One electron on the bare nuclei of C₂H₈SSi (SMILES [SiH3]CCS)

The 12 nuclei of C₂H₈SSi are fixed by this idealized Z-matrix, in bohr and degrees:
Si1
C2 Si1 3.55
C3 C2 2.9 Si1 114
S4 C3 3.45 C2 110 Si1 180
H5 Si1 2.8 C2 110 C3 60
H6 Si1 2.8 C2 110 C3 180
H7 Si1 2.8 C2 110 C3 −60
H8 C2 2.05 Si1 108 H5 180
H9 C2 2.05 Si1 108 H5 −65
H10 C3 2.05 C2 111 Si1 60
H11 C3 2.05 C2 111 Si1 −60
H12 S4 2.55 C3 97 C2 65
One nonrelativistic electron in ℝ³ has H = −½Δ − Σ Zᵢ/rᵢ in atomic units. We enclose the deepest levels of this ion, C₂H₈SSi⁴⁹⁺.

Bounds are rounded outwards (lower ones down, upper ones up). Percentages come from the printed numbers.

Near a nucleus Z, the other 11 attract by Φ + U₁ + U₂ + …, where the multipole Uₗ has the angular mean square (Mₗrˡ)²/(2l+1), so M₁ is the field. Its 1s level should be near e = −Z²/2 − Φ. Distances are shown rounded, but all sums use them unrounded.
Si1: Φ = 6/3.55 + 6/5.42 + 16/8.52 + 3×1/2.8 + 2×1/4.62 + 2×1/5.81 + 1/8.81 ≈ 6.638, so e ≈ −104.638. The fields, 0.48 from C2, 0.22 from S4, 0.20 from C3, 0.13 from H5 and 7 more, combine to M₁ = 0.893; M₂ = 0.161 and M₃ = 0.072.
S4: Φ = 14/8.52 + 6/5.21 + 6/3.45 + 2×1/9.47 + 1/10.4 + 1/5.50 + 1/5.56 + 2×1/4.54 + 1/2.55 ≈ 6.036, so e ≈ −134.036. The fields, 0.50 from C3, 0.22 from C2, 0.19 from Si1, 0.15 from H12 and 7 more, combine to M₁ = 1.06; M₂ = 0.192 and M₃ = 0.057.

Cutting space into disjoint balls and their exterior, with Neumann conditions, lowers every level. For a nucleus alone in a ball of radius d, the slopes of hydrogen's regular s and p solutions at Zd give floors, in units of Z²: S (d = 1) has its first two levels above −0.501×256 and −0.126×256; Si (d = 1) has its first two levels above −0.501×196 and −0.127×196; C (d = 0.7) has no level under −0.522×36; H (d = 0.6) has no level under −2.557. In S4's ball the others attract by at most Σ Z/(distance − 1) ≈ 14/7.52 + 6/4.21 + 6/2.45 + 2×1/8.47 + 1/9.43 + 1/4.50 + 1/4.56 + 2×1/3.54 + 1/1.55, which rounds up to 7.8. The exterior's potential is harmonic, so it is lowest on some ball's surface. For each ball, here are that attraction, the floors under its first two levels, and the floor under the potential on its surface.
ball | others | first | second | surface
Si1 | 8.7 | −106.9 | −33.6 | −22.7
C2 | 14.2 | −33.0 | – | −22.8
C3 | 14.4 | −33.2 | – | −23.0
S4 | 7.8 | −136.1 | −40.1 | −23.8
H8 (the worst H) | 14.2 | −16.8 | – | −15.9
So at most 2 levels lie under ρ = −40.1, set by S4's second level, and the ground energy is at least −136.1, against −1250 for the united atom. The balls tried give no ρ a full hartree above the 1s levels of C, so those aren't enclosed.

With that count, Temple's lower bound lies about σ²/(−40.1 − e) under the energy of a trial function with variance σ². A plain 1s has σ² ≈ M₁²/Z² + 9M₂²/2Z⁴ + 45M₃²/Z⁶. The factor 1 + Σ Uₗ(1/(lZ²) + r/((l+1)Z)), over l ≤ L, cancels those multipoles and gains about 9M₁²/4Z⁴ + 15M₂²/2Z⁶ + 525M₃²/8Z⁸.
Si1: σ² ≈ 0.893²/196 + 0.161²/8537 + 0.072²/167323 ≈ 0.0041, and with every remainder bounded it is at most 0.0041, costing 0.0041/64.5 = 6.4×10⁻⁵. Polarizing gains 4.7×10⁻⁵ + 2.6×10⁻⁸ + 2.3×10⁻¹⁰, and leaves σ² ≤ 3.4×10⁻⁶, 4.9×10⁻⁸, 1.6×10⁻⁸ for L = 1, 2, 3.
S4: σ² ≈ 1.06²/256 + 0.192²/14564 + 0.057²/372827 ≈ 0.0044, and with every remainder bounded it is at most 0.0045, costing 0.0045/93.9 = 4.8×10⁻⁵. Polarizing gains 3.9×10⁻⁵ + 1.6×10⁻⁸ + 5.0×10⁻¹¹, and leaves σ² ≤ 2.8×10⁻⁶, 2.1×10⁻⁸, 1.1×10⁻⁸ for L = 1, 2, 3.

Lehmann's method treats the 2 functions together: if (H−λ)(H−ρ) is negative on the span of m of them, m levels lie between λ and ρ. Terms between sites are bounded by Cauchy–Schwarz. This and Ritz's upper bounds take 0.2 s of interval arithmetic. The table has each level's enclosure without polarization, its widths before rounding as L grows, and the best enclosure.
level | near | L=0 | widths at L=1, 2, 3 | best | width/Φ
1 | S4 | [−134.035990, −134.035942] | 3×10⁻⁸, 2×10⁻¹⁰, 1×10⁻¹⁰ | [−134.035981569, −134.035981568] | 2×10⁻⁸%
2 | Si1 | [−104.637628, −104.637564] | 5×10⁻⁸, 7×10⁻¹⁰, 2×10⁻¹⁰ | [−104.637611505, −104.637611504] | 2×10⁻⁸%

To more digits Si1's e is in [−104.6375648, −104.6375647], so level 2 lies between 4.67×10⁻⁵ and 4.69×10⁻⁵ below it. The balls' −136.1 was 1.5% too low.